Bottom of the lowest band, from local energies, in a simple cubic lattice with space group P4₃32

A particle in the infinite continuum has H = −∇² + V, where

V = 0.2 C₁ − 0.6 C₂
C₁ = sin(x + y) + sin(x − y) + cyclic
C₂ = cos x cos y cos z + sin x sin y sin z

Lengths are in units of a/2π and energies of (2πħ/a)²/2m, for a cube of side a. Reciprocal vectors G = (h, j, l) have integer entries, and |G|² = h² + j² + l². Bound the least energy E₀, which is measured from V's mean. “+ cyclic” adds the two images, under x → y → z → x, of all the terms before it in its sum.

Bounds are rounded outwards (lower ones down, upper ones up). Percentages come from the printed numbers.

Term by term V ≥ −(0.2×6 + 0.6×2) = −2.4, and subdividing the cell proves V ≥ v = −0.864. To improve on E₀ ≥ −0.864, write H = (∇ + ∇S)†·(∇ + ∇S) + ε, with S real and periodic. Here ε = V + ∇²S − |∇S|² is the local energy of exp(−S). The first term is nonnegative and annihilates exp(−S), so min ε ≤ E₀ ≤ max ε (Barta).

Build S from C₁ and C₂. Each symmetrized wave C below has −∇²C = tC, so its coefficient in ∇Cᵢ·∇Cⱼ is that in CᵢCⱼ times (tᵢ + tⱼ − t)/2.

wave | t | size at most
C₁ | 2 | 6
C₂ | 3 | 2
C₃ = sin 2x sin y + sin 2x cos z + cyclic | 5 | 6
C₄ = sin 2x cos y sin z + cyclic | 6 | 3
C₅ = cos(2x + 2y) + cos(2x − 2y) + cyclic | 8 | 6
C₆ = cos 2x sin 2y sin z − sin 2x cos 2y cos z + cyclic | 9 | 6
C₇ = sin 2x sin 2y sin 2z | 12 | 1

C₁² = 3 + 4 C₄ − (1/2) C₅, so |∇C₁|² = 6 − 4 C₄ + C₅
C₁C₂ = (1/2) C₃ − (1/2) C₆, so ∇C₁·∇C₂ = C₆
C₂² = 1/4 + (1/8) C₅ + (1/4) C₇, so |∇C₂|² = 3/4 − (1/8) C₅ − (3/4) C₇

For S = s₁C₁ + s₂C₂, ε has mean −6 s₁² − 0.75 s₂², and its terms include C₁ times 0.2 − 2 s₁ and C₂ times −0.6 − 3 s₂.

The coefficients 0.1 and −0.2 would make ∇²S cancel V. Taking just that, S = 0.1 C₁ − 0.2 C₂ gives
ε = −0.09 + 0.04 C₄ − 0.005 C₅ + 0.04 C₆ + 0.03 C₇.
The waves add up to at most 0.42000 in size, so E₀ ≥ −0.5100.

Tuned for the true minimum, S = 0.086 C₁ − 0.18 C₂ gives
ε = −0.068676 + 0.028 C₁ − 0.06 C₂ + 0.029584 C₄ − 0.003346 C₅ + 0.03096 C₆ + 0.0243 C₇.
At (0, 0, 0), ε ≈ −0.1488, and subdivision proves −0.1554 ≤ ε ≤ 0.127 everywhere.

Since min ε is concave in S, it can be maximized numerically, and then proved by subdivision. The listed waves join S in order of their terms' sizes in the last ε above. The shortfall is measured from the upper end of −0.08786 ≤ E₀ ≤ −0.08785, which Ritz's method and a Schur complement give in 669 fully symmetric functions (the ground state is positive, so it has that symmetry).

waves in S | rounded coefficients of C₁, C₂ | E₀ ≥ | relative shortfall | time
C₁ and C₂ | 0.087, −0.18 | −0.1544 | 76% | 0.2 s
+ C₄, C₆ | 0.094, −0.20 | −0.1180 | 34% | 0.7 s
+ C₃, C₅, C₇ | 0.097, −0.20 | −0.0951 | 8.3% | 0.5 s
+ 7 more from the previous row's ε | 0.098, −0.20 | −0.0899 | 2.3% | 0.7 s

The dual of the first row minimizes the energy over densities subject only to the uncertainty relation ⟨−∇²⟩ ≥ ⟨C₁⟩²/⟨6 − 4 C₄ + C₅⟩ and those for other mixtures of C₁ and C₂. These means are uncertified:

mean of | relaxed density | ground state
C₁ | −0.86 | −0.57
C₂ | 0.17 | 0.10
−∇² | 0.12 | 0.084

Second-order perturbation theory gives −0.2²×3/2 − 0.6²×(1/4)/3 ≈ −0.09000, which is provably too low, by about 2.4% of |E₀|.